Building the Kantorovich potential of five electrons on 10 sites of a square lattice

A finite lattice model has five electrons, at most two per site. The sites are A (1,0), B (2,0), C (0,1), D (1,1), E (2,1), F (0,2), G (1,2), H (2,2), J (3,2), K (2,3):

    A B
  C D E
  F G H J
      K

The Coulomb pair energy 36/r is rounded to w = 36, 25, 18, 16, 13, 12, 11 at squared distances r² = 1, 2, 4, 5, 8, 9, 10. A pair on one site has w = 70. The mean occupations are ρ = A 0.6, B 0.4, C 0.8, D 0.6, E 0.4, F 0.8, G 0.5, H 0.4, J 0.2, K 0.3. A plan is a mixture of configurations (lists of occupied sites) with these means, and V is the least mean repulsion of any plan. No quantum state with these occupations has less.

The pair energies are
   A  B  C  D  E  F  G  H  J  K
A 70 36 25 36 25 16 18 16 13 11
B    70 16 25 36 13 16 18 16 12
C       70 36 18 36 25 16 11 13
D          70 36 25 36 25 16 16
E             70 16 25 36 25 18
F                70 36 18 12 16
G                   70 36 18 25
H                      70 36 36
J                         70 25
K                            70

Given any potential u on the sites, call a configuration's repulsion minus its sum of u its net energy. If c is the lowest of the 1452 net energies, averaging gives V ≥ c + Σ u_i ρ_i. Start from the Hartree potential Σ_j w_ij ρ_j, rounded: u = A 142, B 124, C 160, D 173, E 144, F 153, G 158, H 137, J 97, K 104. The lowest is BCDFH, with c = 228 − 124 − 160 − 173 − 153 − 137 = −519, so V ≥ −519 + 731 = 212.

If every lowest configuration has at most k electrons in a set S, but ρ(S) > k, raising u on S by δ gains δ(ρ(S) − k), until a fuller configuration ties. Each step scans many sets for an S with a large gain. It lists the configurations that are lowest, then one that ties with them soonest and its present net energy.
1. S = DGJK has ρ = 1.6 but gets 1 from BCDFH. BCDGK has 3 there, at 220 − 124 − 160 − 173 − 158 − 104 = −499, so δ = 20/2 = 10. Now u = (142, 124, 160, 183, 144, 153, 168, 137, 107, 114), c = −529, V ≥ 218.
2. S = AEHJK has ρ = 1.9 but gets 1 from BCDFH, BCDGK. ACEFG has 2 there, at 240 − 142 − 160 − 144 − 153 − 168 = −527, so δ = 2. Now u = (144, 124, 160, 183, 146, 153, 168, 139, 109, 116), c = −531, V ≥ 219.8.
3. S = ABEFHJK has ρ = 3.1 but gets at most 3 from ACEFG, ACEGK, ADFGJ, BCDFH, BCDGK. ADEFK has 4 there, at 215 − 144 − 183 − 146 − 153 − 116 = −527, so δ = 4. Now u = (148, 128, 160, 183, 150, 157, 168, 143, 113, 120), c = −543, V ≥ 220.2.
4. S = CFJK has ρ = 2.1 but gets 2 from ACEFG, ACEGK, ADEFK, ADFGJ, BCDFH. ACEFK has 3 there, at 194 − 148 − 160 − 150 − 157 − 120 = −541, so δ = 2. Now u = (148, 128, 162, 183, 150, 159, 168, 143, 115, 122), c = −547, V ≥ 220.4.

The lowest configurations can now be mixed into ρ, and such a plan attains the bound:
probability | configuration | repulsion | sum of u
0.4 | BCDFH | 16 + 25 + 13 + 18 + 36 + 36 + 16 + 25 + 25 + 18 = 228 | 775
0.2 | ACEGK | 25 + 25 + 18 + 11 + 18 + 25 + 13 + 25 + 18 + 25 = 203 | 750
0.2 | ADFGJ | 36 + 16 + 18 + 13 + 25 + 36 + 16 + 36 + 12 + 18 = 226 | 773
0.1 | ACEFG | 25 + 25 + 16 + 18 + 18 + 36 + 25 + 16 + 25 + 36 = 240 | 787
0.1 | ACEFK | 25 + 25 + 16 + 11 + 18 + 36 + 13 + 16 + 18 + 16 = 194 | 741
Hence V = 0.4·228 + 0.2·203 + 0.2·226 + 0.1·240 + 0.1·194 = 220.4, which is 145.33 below the mean field, ½Σ_ij w_ij ρ_i ρ_j = 365.73. Relative to that 145.33, the gap was 5.8% initially, 1.7% after step 1, 0.41% after step 2 and 0.14% after step 3.

Other starting points would have given:
trial potential | u, rounded | lowest | V ≥ | gap
zero | 0, 0, 0, 0, 0, 0, 0, 0, 0, 0 | ABFJK, BCFJK | 170 | 35%
the Fermi–Amaldi potential, 4/5 of Σ_j w_ij ρ_j | 114, 99, 128, 138, 115, 123, 126, 110, 78, 83 | BCDFH | 215.1 | 3.6%
the potential of ρ less the one unit of charge nearest the site (its own first) | 86, 75, 97, 116, 94, 90, 105, 88, 59, 61 | ACEGK | 216.2 | 2.9%